The first gap of a non-separable three-dimensional optical lattice, without searching the zone

An atom in the infinite continuum has H = −(∂x² + ∂y² + ∂z²) + V, of period 2π in each coordinate, with

V = −2 C₁ − 2.5 C₂ − 2.5 C₃ + C₄ + C₅ + 0.8 C₆ + C₇ − 0.4 C₈
C₁ = cos x
C₂ = cos y
C₃ = cos z
C₄ = cos x cos y
C₅ = cos x cos z
C₆ = cos y cos z
C₇ = cos 2z
C₈ = cos x cos y cos z

All quantities are dimensionless, and Eₙ(k) is the nth Bloch level. Bound Δ = min E₂(k) − max E₁(k).

Bounds are rounded outwards (lower ones down, upper ones up). Percentages and bounds on Δ come from the printed numbers.

First compare with separable potentials. For factors in [−1, 1], a product falls short of 1 by at most the sum of their shortfalls, and is at most the mean of their squares. Both bounds are exact at the origin:

−1 + cos x + cos y ≤ C₄ ≤ 1/2 + (1/4) cos 2x + (1/4) cos 2y
−1 + cos x + cos z ≤ C₅ ≤ 1/2 + (1/4) cos 2x + (1/4) cos 2z
−1 + cos y + cos z ≤ C₆ ≤ 1/2 + (1/4) cos 2y + (1/4) cos 2z
−2 + cos x + cos y + cos z ≤ C₈ ≤ 1/2 + (1/6) cos 2x + (1/6) cos 2y + (1/6) cos 2z
V ≥ V₋ = −3 − (1/15) cos 2x − 0.7 cos y − (1/15) cos 2y − 0.7 cos z + (14/15) cos 2z
V ≤ V₊ = 2.2 − 2.4 cos x + 0.5 cos 2x − 2.9 cos y + 0.45 cos 2y − 2.9 cos z + 1.45 cos 2z

Their bands are sums of one-dimensional bands, whose edges are periodic or antiperiodic levels. Leaving out the constants:

axis | V₋: band 1 starts above | V₋: band 2 starts above | V₊: band 1 ends below
x | −0.001 | 0.249 | −1.211
y | −0.217 | 0.539 | −1.597
z | −0.224 | 0.245 | −1.375

So E₁ ≤ 2.2 − 1.211 − 1.597 − 1.375 = −1.983 and, exciting along x, E₂ ≥ −3 + 0.249 − 0.217 − 0.224 = −3.192. These bounds overlap, so they don't decide whether there is a gap.

Next put walls at x, y, z = ±π. Every Bloch state is allowed by free (Neumann) walls, and every state within hard (Dirichlet) walls obeys any Bloch condition. So at all k, E₂ is at least the second free level N₂, and E₁ at most the first hard level D₁. The box's states separate by parity. Term by term V ≥ −(2×1 + 2.5×1 + 2.5×1 + 1×1 + 1×1 + 0.8×1 + 1×1 + 0.4×1) = −11.2, and subdividing the cell proves V ≥ v = −4.66.

The factor cosⁿ(x/2) vanishes on the walls, and has ⟨−∂x²⟩ = n²/(8n − 4) and ⟨cos hx⟩ = n!²/[(n − h)!(n + h)!]. The product with n = 2, 3 and 1 has kinetic energy 1/3 + 9/20 + 1/4, and ⟨C₁⟩ = 2/3, ⟨C₂⟩ = 3/4, ⟨C₃⟩ = 1/2, ⟨C₄⟩ = 1/2, ⟨C₅⟩ = 1/3, ⟨C₆⟩ = 3/8, ⟨C₇⟩ = 0 and ⟨C₈⟩ = 1/4. So D₁ ≤ −2.391.

N₂ is the least of the second all-even free level and the other parities' lowest ones.

In large bases of sines and cosines, Ritz's method and a Schur complement, with V ≥ −4.66 on the omitted functions, give:

walls | first function | its energy | lowest level | second level
free | 1 | 0 | [−2.560, −2.559] | [−1.072, −1.071]
free | sin(z/2) | 1.5 | [−1.76962, −1.76961] | –
free | sin(y/2) | 1.5 | [−1.187, −1.186] | –
free | sin(x/2) | 1.25 | [−1.698, −1.697] | –
free | sin(y/2) sin(z/2) | 3.2 | [−0.274, −0.273] | –
free | sin(x/2) sin(z/2) | 3 | [−0.677, −0.676] | –
free | sin(x/2) sin(y/2) | 3 | [0.001, 0.002] | –
free | sin(x/2) sin(y/2) sin(z/2) | 5 | [1.163, 1.164] | –
hard | cos(x/2) cos(y/2) cos(z/2) | −2.1 | [−2.47938, −2.47937] | –

So N₂ ≥ −1.76962, from the sin(z/2) level, D₁ ≤ −2.47937, and Δ ≥ 0.70975. Conversely, E₂ ≤ −1.76961 at k = (0, 0, 1/2) and E₁ ≥ −2.47938 at (1/2, 1/2, 1/2), so Δ ≤ 0.70977. Reflected in the walls, a box's states are Bloch states, and here the walls lose nothing within the precision. Smaller bases, with at least one function for each level, fall short of that upper bound on Δ as follows.

kinetic energy up to | free functions | N₂ ≥ | D₁ ≤ | Δ ≥ | relative shortfall | time
1 | 11 | −5.02 | −2.09 | −2.93 | 513% | 32 ms
2.5 | 35 | −3.32 | −2.09 | −1.23 | 273% | 0.1 s
5 | 78 | −1.91 | −2.44 | 0.53 | 25% | 28 ms
10 | 184 | −1.7714 | −2.4785 | 0.7071 | 0.38% | 56 ms
20 | 471 | −1.76962 | −2.47933 | 0.70971 | 0.0085% | 65 ms

Moving one pair of walls to 0 and 2π gives N₂ ≥ −2.519 and D₁ ≤ −1.68 for x; N₂ ≥ −2.548 and D₁ ≤ −1.151 for y; N₂ ≥ −2.534 and D₁ ≤ −1.738 for z. Each of these fails to separate the bands.